Free energy of the Ising antiferromagnet on a two-dimensional net with coordination 4 and 6

The infinite net has sites A, B and C in each cell (x,y). The bonds are A–A(0,1), A–B, A–B(−1,0), A–C, A–C(0,−1), B–C, B–C(1,0), C–C(0,1) and their translates, where a bare letter means cell 0. Each site has a spin + or −, and δᵢⱼ is 1 for equal spins and 0 otherwise. The Boltzmann weight has a factor (2/3)^δᵢⱼ for each bond. Up to a shift of the energy's zero, that is H = −ΣJσᵢσⱼ with βJ = −0.203. Z sums these weights on a box of N sites with free boundaries. Bound p = lim (ln Z)/N, which is −βf per site.

Bounds are rounded outwards (lower ones down, upper ones up). Gaps and percentages come from the printed numbers.

The best product state found is uniform. By Gibbs–Bogoliubov, p is at least any state's entropy plus its mean log weight, here ln 2 + (4/3) ln(2/3), so p ≥ 0.1525.

Order the sites by y, then x, then letter, and write the weight as a product of one factor W per site, which depends on that site and on a few earlier ones, its shield. Summing over the last site turns its W into a number R(shield), and so on backwards, so each site multiplies Z by between min R and max R. Moving a positive factor from some sites in one W to their translates in another leaves p unchanged, and can make R more even. Each site is numbered 0, and its shield 1, 2, … is the first k of its list, but always includes those before the semicolon, with which it interacts.
A: B(−1,0), C(0,−1), A(0,−1); C(1,−1), A(1,−1), C(−1,0), A(−1,0), C(2,−1), A(2,−1), C(−2,0), A(−2,0)
B: A; C(1,−1), A(1,−1), B(−1,0), C(0,−1), C(2,−1), A(2,−1), C(−1,0), A(−1,0), C(3,−1), A(3,−1)
C: B, A, B(−1,0), C(0,−1); C(−1,0), A(−1,0), C(1,−1), A(1,−1), C(−2,0), A(−2,0), C(2,−1)
Shield states are listed up to reversing all spins.

With nothing moved, only the sites that interact with site 0 matter.
A: W = (2/3)^(δ₀₁ + δ₀₂ + δ₀₃), so R(+++) = 8/27 + 1 = 35/27, R(++−) = R(+−+) = R(+−−) = 4/9 + 2/3 = 10/9.
B: W = (2/3)^δ₀₁, and R = 2/3 + 1 = 5/3 always.
C: W = (2/3)^(δ₀₁ + δ₀₂ + δ₀₃ + δ₀₄), so R(++++) = 16/81 + 1 = 97/81, R(++−−) = R(+−+−) = R(+−−+) = 2×4/9 = 8/9, and otherwise R = 26/27.
Hence 10/9 × 5/3 × 8/9 ≤ e^(3p) ≤ 35/27 × 5/3 × 97/81, and 0.166 ≤ p ≤ 0.317.

At k = 1, move factors from 2,3 of C to 0,1 of A; 2,4 of C to 0,2 of A and 1,2 of C to 0,1 of B.
A: W = (2/3)^(δ₀₁ + δ₀₂ + δ₀₃) · (12/11)^(δ₀₁ + δ₀₂), so R(+++) = 128/363 + 1 = 491/363, R(++−) = 64/121 + 2/3 = 434/363, R(+−+) = R(+−−) = 16/33 + 8/11 = 40/33.
B: W = (2/3)^δ₀₁ · (12/11)^δ₀₁, and R = 8/11 + 1 = 19/11 always.
C: W = (2/3)^(δ₀₁ + δ₀₂ + δ₀₃ + δ₀₄) · (11/12)^(δ₁₂ + δ₂₃ + δ₂₄), so R(++++) = 0.1521 + 0.7703 = 0.9224, R(+++−) = R(++−+) = R(+−−−) = 0.2490 + 0.5602 = 0.8092, R(++−−) = R(+−+−) = R(+−−+) = 2×0.4074 = 0.8148, R(+−++) = 0.2963 + 0.6667 = 0.9630.
Hence, rounding outwards, 434/363 × 19/11 × 0.8091 ≤ e^(3p) ≤ 491/363 × 19/11 × 0.9630, and 0.171 ≤ p ≤ 0.271.

At k = 3, move factors from 1,2 of A to 0,2 of B; 1,3 of A to 0,3 of B; 2,3 of A to 0,2 of C; 2,3 of C to 0,1 of A; 2,4 of C to 0,2 of A and 1,2 of C to 0,1 of B.
A: W = (2/3)^(δ₀₁ + δ₀₂ + δ₀₃) · (16/17)^δ₁₂ · (14/15)^(δ₁₃ + δ₂₃) · (16/15)^(δ₀₁ + δ₀₂), so R(+++) = 0.276 + 0.820 = 1.096, R(++−) = 0.476 + 0.627 = 1.103, R(+−+) = R(+−−) = 0.442 + 0.664 = 1.106.
B: W = (2/3)^δ₀₁ · (17/16)^δ₀₂ · (15/14)^δ₀₃ · (16/15)^δ₀₁, so R(+++) = 0.810 + 1 = 1.810, R(++−) = 0.756 + 1.071 = 1.827, R(+−+) = 0.7619 + 1.0625 ≈ 1.824, R(+−−) = 0.7111 + 1.1384 ≈ 1.850.
C: W = (2/3)^(δ₀₁ + δ₀₂ + δ₀₃ + δ₀₄) · (15/14)^δ₀₂ · (15/16)^(δ₁₂ + δ₂₃ + δ₂₄), so R(++++) = 0.1744 + 0.8240 = 0.9984, R(+++−) = R(++−+) = R(+−−−) = 0.27902 + 0.58594 ≈ 0.8650, R(++−−) = R(+−+−) = R(+−−+) = 0.4464 + 0.4167 = 0.8631, R(+−++) = 0.2963 + 0.7143 ≈ 1.011.
Hence, rounding outwards, 1.096 × 1.809 × 0.8630 ≤ e^(3p) ≤ 1.107 × 1.850 × 1.011, and 0.179 ≤ p ≤ 0.243.

Next, arbitrary moved factors are optimized for each side separately, the lower one by a local search. The upper bound is then the Markov entropy decomposition, which replaces the entropy per site by that of a site given its shield. Gaps are relative to Δ = p − 0.1525, the gain over uniformly random states, which is 0.0471 at the midpoint of the best bounds.
k | shield states | p ≥ | p ≤ | gap/Δ | time
1 | 13 | 0.174 | 0.243 | 146% | 0.06 s
2 | 14 | 0.174 | 0.227 | 113% | 0.06 s
3 | 16 | 0.183 | 0.218 | 74% | 0.06 s
4 | 24 | 0.187 | 0.215 | 59% | 0.07 s
5 | 48 | 0.1974 | 0.2019 | 9.6% | 0.06 s
7 | 192 | 0.1989 | 0.2003 | 3.0% | 0.09 s
9 | 768 | 0.19942 | 0.19979 | 0.79% | 0.5 s
11 | 3,072 | 0.19954 | 0.19967 | 0.28% | 7 s

Adding A(1,−1) for A, C(0,−1) for B and C(−1,0) for C at k = 5 divides the gap by 6.2, while adding C(1,−1) for A and B(−1,0) for B at k = 4 removes 20% of it. The Bethe approximation, 0.2070, lies 16% of Δ above the best upper bound. At k = 7, the upper bound is 0.317 with nothing moved, no better with one-site factors, 0.2009 with pairs, no better with triples and 0.2003 with four-site factors, as with all factors.

The local distribution that attains the k = 11 upper bound has, uncertified, ⟨δᵢⱼ⟩ = 0.417, against 0.500 in the product state. With the weight (2/3)^(δᵢⱼ) changed to w^(δᵢⱼ), w = 100/153 gives p ≤ 0.17778 and w = 17/25 gives p ≤ 0.22178. As p is convex in ln w, with slope (8/3)⟨δᵢⱼ⟩, chords to p ≥ 0.19954 prove 0.4120 ≤ ⟨δᵢⱼ⟩ ≤ 0.4212, averaged over bonds. For the entropy s = p − (8/3)⟨δᵢⱼ⟩ ln(2/3) that means 0.645 ≤ s ≤ 0.656, out of ln 2 = 0.693.